An electron in an orthorhombic nanocrystal with 20 facets

In nm, the crystal is cut out by x ≤ 3, z ≤ 3, x + z ≤ 4, y + z ≤ 5 and x + y + z ≤ 6, with their images under all sign changes. Bound the lowest eigenvalue λ of the continuum −∇² with hard walls, and the confinement energy 38.1λ/m meV for an effective mass of m = 0.04 electron masses.

Bounds are rounded outwards (lower ones down, upper ones up). Gaps, percentages and energies in meV come from the printed bounds.

facet | copies | corners | area | distance from (0, 0, 0) | copies×area/distance
x = 3 | 2 | (3, −2, −1), (3, 2, −1), (3, 3, 0), (3, 2, 1), (3, −2, 1), (3, −3, 0) | 10 | 3 | 20/3
z = 3 | 2 | (−1, −2, 3), (1, −2, 3), (1, 2, 3), (−1, 2, 3) | 8 | 3 | 16/3
x + z = 4 | 4 | (3, −2, 1), (3, 2, 1), (1, 2, 3), (1, −2, 3) | 8√2 | 2√2 | 16
y + z = 5 | 4 | (−1, 5, 0), (−1, 2, 3), (1, 2, 3), (1, 5, 0) | 6√2 | 5√2/2 | 48/5
x + y + z = 6 | 8 | (3, 3, 0), (1, 5, 0), (1, 2, 3), (3, 2, 1) | 4√3 | 2√3 | 16

The volume is 20 + 16 + 128/3 + 40 + 64 = 548/3, and a ball of that volume has a lower level (Faber–Krahn), so λ ≥ 0.7966. A trial state that is constant on scaled copies of the surface gives λ ≤ π²Σ(area/distance)/(3×volume) ≈ π²×53.600/(3×182.67), at most 0.9654.

The section at height z or −z has the area S = 52 − 12z for 0 ≤ z ≤ 1 and 62 − 24z + 2z² for 1 ≤ z ≤ 3. By Faber–Krahn in the plane it costs at least V = (2.4048255…)²π/S, so the lowest level of −f″ + Vf is a lower bound. With each slab's least V, integrate −f″ + Vf = 0.735f downwards from f(3) = 0:

down to z | largest S | V ≥ | −f′/f
2.8 | 10.48 | 1.73 | 5.07
2.6 | 13.12 | 1.38 | 2.59
2.4 | 15.92 | 1.14 | 1.76
2.2 | 18.88 | 0.962 | 1.34
2 | 22.00 | 0.825 | 1.07
1.8 | 25.28 | 0.718 | 0.879
1.6 | 28.72 | 0.632 | 0.730
1.4 | 32.32 | 0.562 | 0.606
1.2 | 36.08 | 0.503 | 0.499
1 | 40.00 | 0.454 | 0.402
0.8 | 42.40 | 0.428 | 0.315
0.6 | 44.80 | 0.405 | 0.234
0.4 | 47.20 | 0.384 | 0.156
0.2 | 49.60 | 0.366 | 0.080
0 | 52.00 | 0.349 | 0.0019

With no node and f still growing at the middle, λ ≥ 0.735. Among states even under x → −x, y → −y and z → −z, Liu's Crouzeix–Raviart bound (12143 faces) puts the first two levels above 0.823 and 2.01. Given the second, Lehmann–Goerisch turns each Ritz upper bound into a lower one, here with polynomials on 92 tetrahedra:

degree | functions | lower | upper | gap/upper | time
2 | 130 | 0.857 | 0.878 | 2.4% | 30 ms
3 | 428 | 0.86560 | 0.86650 | 0.10% | 60 ms
4 | 1004 | 0.86593 | 0.86616 | 0.027% | 0.1 s
6 | 3358 | 0.866033 | 0.866067 | 0.0039% | 0.5 s

With 0.866033 ≤ λ ≤ 0.866067, the energy is 824.896 to 824.929 meV, of which Faber–Krahn proves 92% and the slices 85%. The lowest level that is odd under x → −x lies in [1.90419, 1.90501], by the same method, so it is 988.81 to 989.63 meV higher. The lowest level that is odd under y → −y lies in [1.44860, 1.44906], by the same method, so it is 554.86 to 555.34 meV higher. The lowest level that is odd under z → −z lies in [1.93642, 1.93728], by the same method, so it is 1019.5 to 1020.4 meV higher.